Onsager's lower bound for Au⁴¹⁺

Au⁴¹⁺ (strontium-like gold) has 38 electrons and a fixed nucleus, with H = Σᵢ(−½∇ᵢ² − 79/rᵢ) + W (continuum, nonrelativistic, atomic units), where W sums 1/rᵢⱼ over 703 pairs. Bound its lowest energy E by replacing W with a one-electron potential.

Bounds are rounded outwards (lower ones down, upper ones up). Gaps and percentages come from the printed numbers.

The Hartree–Fock determinant [Kr] 4d² ³F gives E ≤ −16800. Its repulsion, 3485, is a spherical Hartree energy of 3749 less X = 264 for exchange and self-interaction. Dropping W leaves hydrogenic shells with 2, 8, 18 and 10 electrons, so E ≥ −79²(2/2 + 8/8 + 18/18 + 10/32) ≥ −20674.

Smear each electron into a unit cloud ∝ exp(−|x − xᵢ|²/s²). By Newton's theorem two clouds repel by at most 1/rᵢⱼ, and the 38 clouds minus any screening charge σ have positive Coulomb energy, a square that we drop. If σ is a sum of Gaussians with charges q and radii a,

W ≥ Σᵢu(rᵢ) − D,  u(r) = Σq erf(r/√(a² + s²))/r − 1/(√(2π)s),  D = ΣΣqq′/√(π(a² + a′²)).

The electrons are now independent, so E is at least the sum of the 38 lowest levels of −½∇² − 79/r + u, less D. One Gaussian, with q = 33, a = 0.13 and s = 0.043, makes u = 33 erf(r/√0.018749)/r − 1/(0.043√(2π)) and D = 33²/(0.13√(2π)) ≤ 3341.91. Sturm counts bound the levels from below, per electron: 1s² −2860.13, 2s² −545.98, 2p⁶ −538.47, 3s² −183.56, 3p⁶ −176.02, 3d¹⁰ −158.40, 4s² −96.18, 4p⁶ −92.89, 4d² −86.05, so E ≥ −13972.08 − 3341.91 ≥ −17314.

Mean radii run from 0.019 to 0.40, so let each electron take, at each r, the allowed s that makes u largest. Each row refits the parameters (the first four rows start from the later ones), and its gap is measured from −16800.

Gaussians in σ | total charge | allowed widths | E ≥ | gap | gap/X | seconds
1 | 33 | 0.043 | −17314 | 514 | 1.95 | 0.7
4 | 38.03 | 0.038 | −17221 | 421 | 1.59 | 0.6
4 | 38.1 | 0.024, 0.065 | −17111 | 311 | 1.18 | 0.6
4 | 38.12 | 0.021, 0.046, 0.11 | −17081 | 281 | 1.06 | 0.8
1 | 32 | all | −17209 | 409 | 1.55 | 0.4
2 | 36.4 | all | −17066 | 266 | 1.01 | 0.8
3 | 37.7 | all | −17051 | 251 | 0.951 | 2
4 | 37.9 | all | −17049 | 249 | 0.943 | 2

Of the first row's gap, more Gaussians alone remove 18%, free widths alone 20%, and both 52%.

With the single width 0.038, (q, a) = (0.93, 0.041), (5.3, 0.054), (17.1, 0.13), (14.7, 0.31) gives D ≤ 3504.02 and, per electron, the lower bounds 1s² −2831.36, 2s² −537.34, 2p⁶ −525.62, 3s² −180.80, 3p⁶ −173.49, 3d¹⁰ −157.39, 4s² −88.91, 4p⁶ −85.58, 4d² −78.90, so E ≥ −13716.66 − 3504.02 ≥ −17221.

The last row's (q, a) = (1.6, 0.018), (6.1, 0.052), (17, 0.14), (13.2, 0.33) gives D ≤ 3627.91 (the unrounded sum of self-energies near 56.7, 285, 824, 211 and cross terms near 200, 217, 72.1, 784, 272, 706). At a few radii, with one term for each Gaussian and the smeared electron's self-energy last, adding the terms as rounded:

r | best s | u(r) | screened charge 79 − ru
0.01 | 0.013 | 76 + 127 + 136 + 45 − 31 = 353 | 75.5
0.02 | 0.015 | 62 + 122 + 135 + 45 − 27 = 337 | 72.3
0.05 | 0.024 | 31.4 + 95.5 + 129.7 + 44.7 − 16.6 = 284.7 | 64.8
0.1 | 0.039 | 16.0 + 59.2 + 113.8 + 43.5 − 10.2 = 222.3 | 56.8
0.2 | 0.068 | 8.0 + 30.5 + 79.1 + 39.5 − 5.9 = 151.2 | 48.8
0.5 | 0.18 | 3.20 + 12.20 + 33.93 + 24.82 − 2.22 = 71.93 | 43.0
1 | 0.43 | 1.60 + 6.09 + 16.97 + 13.08 − 0.93 = 36.81 | 42.2

Its lowest levels, beside those of the bare nucleus:

subshell | electrons | −79²/2n² | level ≥ | running sum
1s | 2 | −3121 | −2782.60 | −5565.20
2s | 2 | −780 | −528.78 | −6622.76
2p | 6 | −780 | −512.83 | −9699.74
3s | 2 | −347 | −177.39 | −10054.52
3p | 6 | −347 | −169.85 | −11073.62
3d | 10 | −347 | −155.64 | −12630.02
4s | 2 | −195 | −82.96 | −12795.94
4p | 6 | −195 | −79.57 | −13273.36
4d | 2 | −195 | −73.42 | −13420.20

So E ≥ −13420.20 − 3627.91 ≥ −17049, and the gap of 249 is 1.5% of the upper bound's size and 7.1% of the repulsion. Deleting each Gaussian in turn, without refitting, costs 52, 318, 895 and 215.

Evaluating each step in the determinant splits the gap (uncertified):

source | first row | last row
smearing | 240.6 | 109.5
square: clouds about their spherical mean | 180.4 | 136.6
square: that mean minus σ | 84.3 | 0.3
the rest: orbital relaxation, mesh and rounding | 8.7 | 2.6

The hole energy, u minus the potential of σ, stands in for exchange. Per electron:

orbital | ⟨r⟩ | s there | exchange | hole energy | ratio
1s | 0.019 | 0.015 | −27.7 | −42.2 | 1.5
2s | 0.081 | 0.033 | −11.3 | −19.7 | 1.7
2p | 0.068 | 0.030 | −11.3 | −22.0 | 1.9
3s | 0.20 | 0.068 | −5.54 | −10.1 | 1.8
3p | 0.19 | 0.064 | −5.40 | −10.6 | 2.0
3d | 0.17 | 0.058 | −5.17 | −11.3 | 2.2
4s | 0.40 | 0.14 | −2.55 | −5.08 | 2.0
4p | 0.40 | 0.14 | −2.28 | −5.19 | 2.3
4d | 0.38 | 0.13 | −2.31 | −5.30 | 2.3

Summed over the determinant's electrons, hole energies overshoot exchange by 29, 81, 102 and 29 in shells n = 1, 2, 3 and 4. The gap is 3.5 times the 4d orbital's binding energy, 71.7, far too coarse for ionization energies.